The order of the levels of a sum of two powers

In the continuum in three dimensions, H = −∇² + V(r) (ħ = 1, mass ½), with V(r) = r^(5/2) + r. A level's label starts with its number of radial nodes plus one. In what order do the lowest levels come, and how short a proof does each step have?

Bounds are rounded outwards (lower ones down, upper ones up), and each staircase's heights away from the curve that it bounds, sometimes with an extra margin. Gaps between levels come from the printed numbers.

At a fixed energy ε, the reduced radial function obeys w″ = Qw, with Q = ℓ(ℓ + 1)/r² + (V − ε). By Sturm's theorem its zeros count the sector's levels below ε, and raising Q can only remove zeros. So a staircase above Q can prove that one level is below ε, and a staircase below Q that the next is above. The table lists consecutive levels from a validated integration, with the running number of states, not counting spin. It then gives the uncertified kinetic energy, the gap to the next level, between the middles of their intervals and relative to the lower one's kinetic energy, a separating ε, and the fewest steps found for the two staircases, with at most 60 each and round radii.

level | E between | states | ⟨T⟩ | gap | ε | steps
1s | 4.243 and 4.244 | 1 | 2.03 | 134% | 6 | 4 + 4
1p | 6.954 and 6.955 | 4 | 3.44 | 80% | 8 | 10 + 2
1d | 9.7018 and 9.7019 | 9 | 4.88 | 1.1% | – | none found
2s | 9.7572 and 9.7573 | 10 | 4.95 | 55% | 11 | 7 + 3
1f | 12.489 and 12.490 | 17 | 6.36 | 1.6% | – | none found
2p | 12.593 and 12.594 | 20 | 6.45 | 42% | 14 | 13 + 4
1g | 15.314 and 15.315 | 29 | 7.87 | 1.8% | – | none found
2d | 15.4540 and 15.4541 | 34 | 7.98 | 0.58% | – | none found
3s | 15.5005 and 15.5006 | 35 | 8.03 | – | – | –

Three of these pairs of staircases are written out below. On a step of height ±k², let a be k times its length. Then y = w′/w becomes k(y + k tanh a)/(k + y tanh a) for +k², and k(y − k tan a)/(k + y tan a) for −k². w starts at zero, and the last step adds a zero if it's entered with y < −k. A wall is an infinitely high step, which starts w at zero or ends the count. Each row gives the radius where a step ends, its height (proved in interval arithmetic), a, the new y and the zeros so far. The proof itself uses unrounded a and y.

For 1p < 8, Q = 2/r² − 8 + r + r^(5/2), and a staircase above Q must give at least one zero:
r | height | a | y | zeros
0.235 | wall | – | ∞ | 0
0.43 | 28.48 | 1.041 | 6.858 | 0
0.62 | 3.37 | 0.3488 | 3.318 | 0
0.82 | −1.87 | 0.2735 | 1.746 | 0
1.3 | −3.58 | 0.9082 | −0.3111 | 0
1.55 | −2.62 | 0.4047 | −1.094 | 0
1.8 | −1.23 | 0.2773 | −1.961 | 0
2.15 | 1.37 | 0.4097 | −4.308 | 0
2.95 | 10.13 | 2.546 | 3.454 | 1
∞ | wall | – | – | 1

For 1d > 8, Q = 6/r² − 8 + r + r^(5/2), and a staircase below Q must give no zeros:
r | height | a | y | zeros
2.05 | −1.25 | 2.292 | −0.9829 | 0
∞ | 1.49 | – | k ≈ 1.221 | 0

For 2s < 11, Q = −11 + r + r^(5/2), and a staircase above Q must give at least two zeros:
r | height | a | y | zeros
0.77 | −9.7 | 2.398 | −3.387 | 0
1.55 | −6.4 | 1.973 | 0.6164 | 1
1.8 | −4.8 | 0.5477 | −0.6145 | 1
2.1 | −2.5 | 0.4743 | −1.782 | 1
2.45 | 0.9 | 0.3320 | −3.711 | 1
3.2 | 10.6 | 2.442 | 4.109 | 2
∞ | wall | – | – | 2

For 1f > 11, Q = 12/r² − 11 + r + r^(5/2), and a staircase below Q must give no zeros:
r | height | a | y | zeros
0.97 | 3.65 | 1.853 | 2.007 | 0
2.3 | −1.48 | 1.618 | −0.8185 | 0
∞ | 1.59 | – | k ≈ 1.261 | 0

For 2p < 14, Q = 2/r² − 14 + r + r^(5/2), and a staircase above Q must give at least two zeros:
r | height | a | y | zeros
0.18 | wall | – | ∞ | 0
0.33 | 48 | 1.039 | 8.910 | 0
0.47 | 4.8 | 0.3067 | 4.327 | 0
0.63 | −4.3 | 0.3318 | 2.102 | 0
0.8 | −8 | 0.4808 | 0.4513 | 0
1.3 | −9.5 | 1.541 | −17.42 | 0
1.85 | −6.9 | 1.445 | 0.7431 | 1
2.05 | −5.4 | 0.4648 | −0.3637 | 1
2.25 | −3.7 | 0.3847 | −1.237 | 1
2.45 | −1.8 | 0.2683 | −2.152 | 1
2.75 | 1.6 | 0.3795 | −4.413 | 1
3.5 | 12.6 | 2.662 | 3.884 | 2
∞ | wall | – | – | 2

For 1g > 14, Q = 20/r² − 14 + r + r^(5/2), and a staircase below Q must give no zeros:
r | height | a | y | zeros
1.15 | 3.69 | 2.209 | 1.968 | 0
2.5 | −1.69 | 1.755 | −1.256 | 0
4.3 | 1.58 | 2.263 | −1.133 | 0
∞ | 29.72 | – | k ≈ 5.452 | 0